Proving the ground-state spin of a seven-site cluster with 12 bonds as the repulsion varies

The seven sites have one orbital each, and the 12 bonds are 1–2–3–4–5, 6–7, 1–4, 2–4, 2–5, 2–6, 2–7, 4–6 and 4–7. The Hamiltonian is H = −t Σ hᵢⱼ + U Σ nᵢ↑nᵢ↓ + V Σ (nᵢ − 1)(nⱼ − 1), where hᵢⱼ = Σσ (c†ᵢσ cⱼσ + h.c.) hops along a bond. Here t = 1 and V = 1.5 on the bonds, so energies are in units of t.

E(S) is the finite model's lowest energy with four electrons and total spin S. Which spin is lowest at each point of 8 ≤ U ≤ 24?

Lower bounds are rounded down, intervals where the spin is proved are rounded inwards, and those that contain a crossing outwards. Percentages come from the printed intervals.

The one-electron levels are −3.910, −0.609, 0 (twice), 1 (twice) and 2.519, so four free electrons close a shell below a gap of 0.609. Values on a grid prove nothing in between, but each E is a minimum of functions linear in U, and so is concave. It therefore lies above the chord through any two lower bounds, between their points, and below the straight line ⟨H(U)⟩ of any one trial state, whose slope is that state's number of doubly occupied sites. The lower bounds below come from verified Cholesky factorizations (the numbers of multiplets are 196 for S = 0 and 210 for S = 1; 0.2 s in all), and the lines from the lowest state at each point, rounded upwards.

U | E(0) ≥ | line above E(0) | E(1) ≥ | line above E(1) | other spins ≥
8 | −5.3983 | −8.1315 + 0.3417U | −5.2712 | −8.2842 + 0.3767U | −2.3798
10 | −4.8236 | −7.2173 + 0.2394U | −4.6394 | −7.2499 + 0.2611U | −2.3798
12 | −4.4184 | −6.4644 + 0.1706U | −4.3422 | −5.2522 + 0.0759U | −2.3798
12.9 | −4.2755 | −6.181 + 0.1478U | −4.2775 | −5.1539 + 0.068U | −2.3798
13.5 | −4.1909 | −6.0094 + 0.1348U | −4.2382 | −5.0927 + 0.0634U | −2.3798
16 | −4.0062 | −4.9127 + 0.0567U | −4.1002 | −4.8699 + 0.0482U | −2.3798
24 | −3.7033 | −4.2358 + 0.0222U | −3.8291 | −4.3995 + 0.0238U | −2.3798

The lines above E(1) from U = 16 and 24 meet at U ≈ 19.2787, at a height of −3.9407. The nearest rival chord, under E(0), is at −3.8821 there and clears both ends too, so S = 1 on that whole interval. Between U = 12 and 12.9, the chord under E(1) minus the line −6.4644 + 0.1706U above E(0) goes from 0.0750 to −0.01384, which gives S = 0 from 12 up to 12.759. Between U = 12.9 and 12, the chord under E(0) minus the line −5.1539 + 0.068U above E(1) goes from 0.0012 to −0.0805, which gives S = 1 from 12.9 down to 12.887. The points were chosen one at a time, each near the middle of a long stretch that was still open. Using every interval's chords and the lines from its two ends, they decide this much:

point added | proved | share of the range left open
8 and 24 | S = 0 on (8, 8.5); S = 1 on (22.48, 24) | 87%
16 | S = 0 on (8, 8.64); S = 1 on (15.27, 24) | 41%
12 | S = 0 on (8, 9.15) and (10.79, 12.68); S = 1 on (14.32, 24) | 21%
13.5 | S = 0 on (8, 9.15) and (10.79, 12.75); S = 1 on (12.98, 24) | 12%
10 | S = 0 on (8, 12.75); S = 1 on (12.98, 24) | 1.4%
12.9 | S = 0 on (8, 12.858); S = 1 on (12.887, 24) | 0.18%

The singlet and the triplet cross somewhere in 12.858 ≤ U ≤ 12.887. At U = 12.9 their lines' slopes are 0.1478 and 0.068, so raising U favours the triplet.